Delsarte–Yudin and Cohn–Woo three-point bounds for 39 axes on ℝP⁷ with the frame potential (1 − r²)⁶

N = 39 undirected axes in ℝ⁸ act as classical particles. Two at an angle θ have the distance r = sin θ. The energy E sums (1 − r²)⁶ over all 741 pairs, and E₀ is its minimum.

Bounds are rounded outwards (lower ones down, upper ones up). The percentages that pairs and triples leave or close come from the printed bounds, and shares of the slack are rounded so that they add up.

With t = cos²θ, a pair has f(t) = t⁶. The zonal polynomials of ℝP⁷ are P₁ = (8t − 1)/7, P₂ = (40t² − 20t + 1)/21, P₃ = (896t³ − 840t² + 180t − 5)/231, P₄ = (3840t⁴ − 5376t³ + 2240t² − 280t + 5)/429, … By the addition theorem, each structure factor S_k = 1 + (2/39) Σ_pairs P_k(t) is a sum of squares. For h = Σ c_k P_k,
E = 760.5 c₀ − 19.5 h(1) + Σ_pairs (f − h) + 19.5 Σ_(k≥1) c_k S_k,
so E₀ ≥ 760.5 c₀ − 19.5 h(1) if h ≤ f and c₁, c₂, … ≥ 0.

Where should h touch f? The uniform moments are ⟨t^j⟩ = 1/8, 3/80, 1/64, … If S₁ to S_m vanished, a particle's 38 partners would have Σ t^j = 39⟨t^j⟩ − 1 = 31/8, 37/80, −25/64, … up to j = m. Rule m, the Gauss or Radau quadrature for these sums, puts w partners at each root t of a polynomial. As f's derivatives are nonnegative, its Hermite interpolant there is an h ≤ f. Each has c_k ≥ 0, and proves E₀ ≥ 19.5 Σ w f. The last column is the rule's own 1 + Σ w P_(m+1)(t), which no real configuration can make negative. All entries are calculated from the unrounded t and w.
m | polynomial | t (w) | f(t) | lower bound | S_(m+1)
1 | 304t − 31 | 0.102 (38) | 1.124×10⁻⁶ | 0.00083 | −0.13
2 | t(310t − 37) | 0 (5.53), 0.119 (32.47) | 0, 2.891×10⁻⁶ | 0.00183 | 1.7
At m = 3, 40t² + 260t − 27 has a root outside (0, 1). Rule 2 has S₄ = 0.70, S₅ = 1.0, S₆ = 1.1, S₇ = 0.87, S₈ = 1.1, and nothing negative up to k = 14, so by duality those degrees add nothing.

For an explicit h of degree 2, round the nodes to 0, 0.12, 0.12 (doubled where h is tangent). Calculated unrounded and shown to 8 decimals, f's divided differences are
order 0: 0, 0.00000299, 0.00000299
order 1: 0.00002488, 0.0001493
order 2: 0.0010368
h = 0.00002488t + 0.0010368t(t − 0.12)
= −0.00009953t + 0.0010368t²
= 0.00002644 + 0.00036651 P₁ + 0.00054432 P₂.
Here f − h = t(t − 0.12)² f⁽³⁾(ξ)/6 ≥ 0, h(1) = 0.00093727 and E₀ ≥ 0.0018.

Could real particles follow rule 2? Call its shells A, B. The polynomials ℓ_a = Σ ℓ_ak P_k that are 1 on shell a and 0 on the others are −0.0473 − 7.3311 P₁, 1.0473 + 7.3311 P₁. Sums of their products would be uniform averages, so a pair in shell c, at t, would carry 39 Σ ℓ_ak ℓ_bk P_k(t)/n_k − ℓ_a(1)δ_bc − ℓ_b(1)δ_ac triangles with the other sides a and b, where n_k = 1, 35 counts harmonics. The table uses the unrounded t and ℓ.
ab on c | Gram determinant (best signs) | count
AA on A | 1 | 6.289
AB on A | 0.881 | −1.755
BB on A | 0.761 | 34.221
AA on B | 0.881 | −0.299
AB on B | 0.761 | 5.833
BB on B | 0.724 | 25.633
The count is negative for AB on A and AA on B.

For three distinct particles x, y, z let u = x·y, v = x·z, p = y·z − uv and q = (1 − u²)(1 − v²). The zonal polynomials of the azimuths about x become Q₀ = 1, Q₁ = p, Q₂ = (7p² − q)/6, Q₃ = (3p³ − pq)/2, Q₄ = (33p⁴ − 18p²q + q²)/16, Q₅ = (143p⁵ − 110p³q + 15pq²)/48, … Averaged over triples, for i, j of the parity of k, M_k[i, j] = 37⟨u^i v^j Q_k⟩ + ⟨u^(i+j) (1 − u²)^k⟩ is positive semidefinite, by the same addition theorem, and the Gram determinant requires q ≥ p². A semidefinite program adds this up to total degree D, and interval arithmetic verifies its bound.
D | moments | nearest shells t (w) with w > 0.06, uncertified | lower bound | seconds
8 | 14 | 0 (4.8), 0.02 (1.2), 0.12 (31.9) | 0.00189 | 0.5
12 | 33 | 0 (5.9), 0.01 (0.1), 0.12 (31.9) | 0.00198 | 0.8
16 | 63 | 0 (6), 0.12 (32) | no gain | 3.7
20 | 107 | 0 (6), 0.12 (32) | no gain | 13

The best of 1000 numerical descents has, numerically, 11 kinds of site, with t from 4×10⁻⁷ to 0.160. Its verified energy gives 0.00198 ≤ E₀ ≤ 0.00384. Pairs alone leave 52% of the upper bound. Triples close 3.0% of that at D = 8, 7.5% at D = 12, 7.5% at D = 16 and 7.5% at D = 20, leaving 48%.

At D = 12 the gain over pairs (uncertified) falls to 54% without M₀, 11% without M₁, 49% without M₂ and under 1% without M₃. It stays above 95% without any one of q ≥ p², M₄ and M₅. These tests don't cover the other constraints. S₁ to S₄ are 0, 0.014, 1.7, 0.71 in the relaxed optimum (where 0 means under 10⁻⁴) and 0.0029, 0.067, 1.6, 0.75 in the trial. On the trial, the certificate's slack comes from penalized triangles (69%), M₃ (17%), pairs off the contacts (8%) and smaller terms (6%). No pair's slack can exceed the gap, so interval bounds on it show that a ground state has every r ≥ 0.72.